Ground-state bootstrap of a soft mode with two components

On the whole of ℝ², with ħ = 1, H = ½(p_x² + p_y²) + V and
  V = (x² + y²) + 0.25(x² + y²)² − x²y² − 3x + 0.5x².
Bound the ground energy E₀ on both sides.

Bounds, including derived ones, are rounded outwards (lower ones down, upper ones up). Widths, growth factors and percentages come from the printed numbers, and keep two significant digits.

Expanded, V = 0.25x⁴ − 0.5x²y² + 0.25y⁴ + 1.5x² + y² − 3x. The ground state is invariant under y → −y. The partial derivatives of V are
  V_x = x³ − xy² + 3x − 3
  V_y = −x²y + y³ + 2y
Stationarity, ⟨[H, O]⟩ = 0, gives
  O = xp_x: ⟨p_x²⟩ = ⟨x⁴⟩ − ⟨x²y²⟩ + 3⟨x²⟩ − 3⟨x⟩
  O = yp_y: ⟨p_y²⟩ = −⟨x²y²⟩ + ⟨y⁴⟩ + 2⟨y²⟩
  O = p_x: ⟨x³⟩ − ⟨xy²⟩ + 3⟨x⟩ − 3 = 0
So E₀ = ⟨ε⟩, with ε = 0.75x⁴ − 1.5x²y² + 0.75y⁴ + 3x² + 2y² − 4.5x.

Every state has ⟨O†O⟩ ≥ 0, and the ground state also has ⟨O†[H, O]⟩ ≥ 0, as O cannot lower its energy. For O = ∂_x + W, with a polynomial W, these are ⟨P⟩ ≥ 0 and ⟨N⟩ ≥ 0, where
  P = xV_x + W² − W_x, N = ½V_xx − 2WV_x + 0.5|∇W|², and likewise in the other variables.

From below:
  O = ∂_x − 1.4 + 1.6x + 0.4x² − 0.4y²: P₁ = 1.16x⁴ − 1.32x²y² + 0.16y⁴ + 1.28x³ − 1.28xy² + 4.44x² + 1.12y² − 8.28x + 0.36
  O = ∂_y + 1.3y: P₂ = −x²y² + y⁴ + 3.69y² − 1.3
  ε − 0.483P₁ − 0.483P₂ − 0.015V_x = 0.18972x⁴ − 0.37944x²y² + 0.18972y⁴ − 0.63324x³ + 0.63324xy² + 0.85548x² − 0.32323y² − 0.54576x + 0.49902
This equals 0.356 + vᵀGv, where the positive pivots of G's Gaussian elimination show that it is a sum of squares:
  v = (x² − y², x, 1), G = [0.18972, −0.31662, 0.161615; −0.31662, 0.53225, −0.27288; 0.161615, −0.27288, 0.14302], pivots ≈ 0.19, 0.0038, 0.0027
Hence E₀ ≥ 0.356.

Give weight 1 to x and y and weight 2 to each momentum. Both conditions, for all O up to a total weight, and stationarity, for products of two such O, form a semidefinite program in the moments. Its least and greatest ⟨H⟩ bound E₀, and its duals are checked exactly. The width between the bounds is relative to the zero-point energy, E₀ − min V ≈ 1.78.

constraints | free moments | lower | upper | width | seconds
⟨V⟩ with position moments only | 8 | −1.3384 | none | — | 0.2
weight 2, without ⟨O†[H, O]⟩ ≥ 0 | 7 | 0.361 | none | — | 0.2
weight 2 (8 operators) | 9 | 0.361 | 0.60 | 0.13 | 0.2
weight 3 (16 operators) | 19 | 0.43854 | 0.4426 | 0.0023 | 0.2
weight 4 (30 operators) | 29 | 0.4390755 | 0.439110 | 1.9×10⁻⁵ | 0.6
weight 5 (50 operators) | 47 | 0.43907711 | 0.43907713 | 1.1×10⁻⁸ | 2

Trial states give E₀ ≤ 0.4453 (Hartree product) and E₀ ≤ 0.43907712 (60 oscillator states a variable). The bootstrap's upper bound passes the first at weight 3.

With constraints left out at weight 3, each bound's distance from the opposite end of the best interval, [0.43907711, 0.43907712], grows by the factor in brackets:

restriction | lower | upper
no O above weight 2 mixes variables | 0.366 (×140) | 0.58 (×40)
⟨O†O⟩ only without momenta | −0.34 (×1500) | 0.522 (×24)
⟨O†[H, O]⟩ ≥ 0 only to weight 2, stationarity kept | 0.361 (×150) | 0.60 (×46)
⟨O†O⟩ only to weight 2 | 0.361 (×150) | 0.56 (×34)
no O of weight 3 acts on x | 0.361 (×150) | 0.60 (×46)

The same constraints bound other means. The further columns are uncertified.

mean of | certified at weight 3 | a loose optimum at weight 2, without ⟨O†[H, O]⟩ ≥ 0 | Hartree product state
x | [0.77066, 0.77143] | 0.77 | 0.77
x² | [0.8213, 0.8226] | 0.83 | 0.82
y² | [0.3457, 0.3496] | 0.40 | 0.34
x²y² | [0.3120, 0.3151] | not fixed | 0.28
x⁴ | [1.2734, 1.2795] | not fixed | 1.26
p_x² | [1.1146, 1.1167] | 1.07 | 1.12

The variance of x is at least 0.226, so the dipole sum rule makes its polarizability at least 4 × 0.226² ≥ 0.204. A Gaussian with variances 0.22 and 0.34, centred at (0.77, 0), gives E₀ ≤ 0.4536, above the best upper bound by 0.82% of the zero-point energy. The harmonic approximation min V + ½Σω, with min V ≈ −1.3384 and ω ≈ 1.154, 2.237, gives 0.3571, which is provably too low.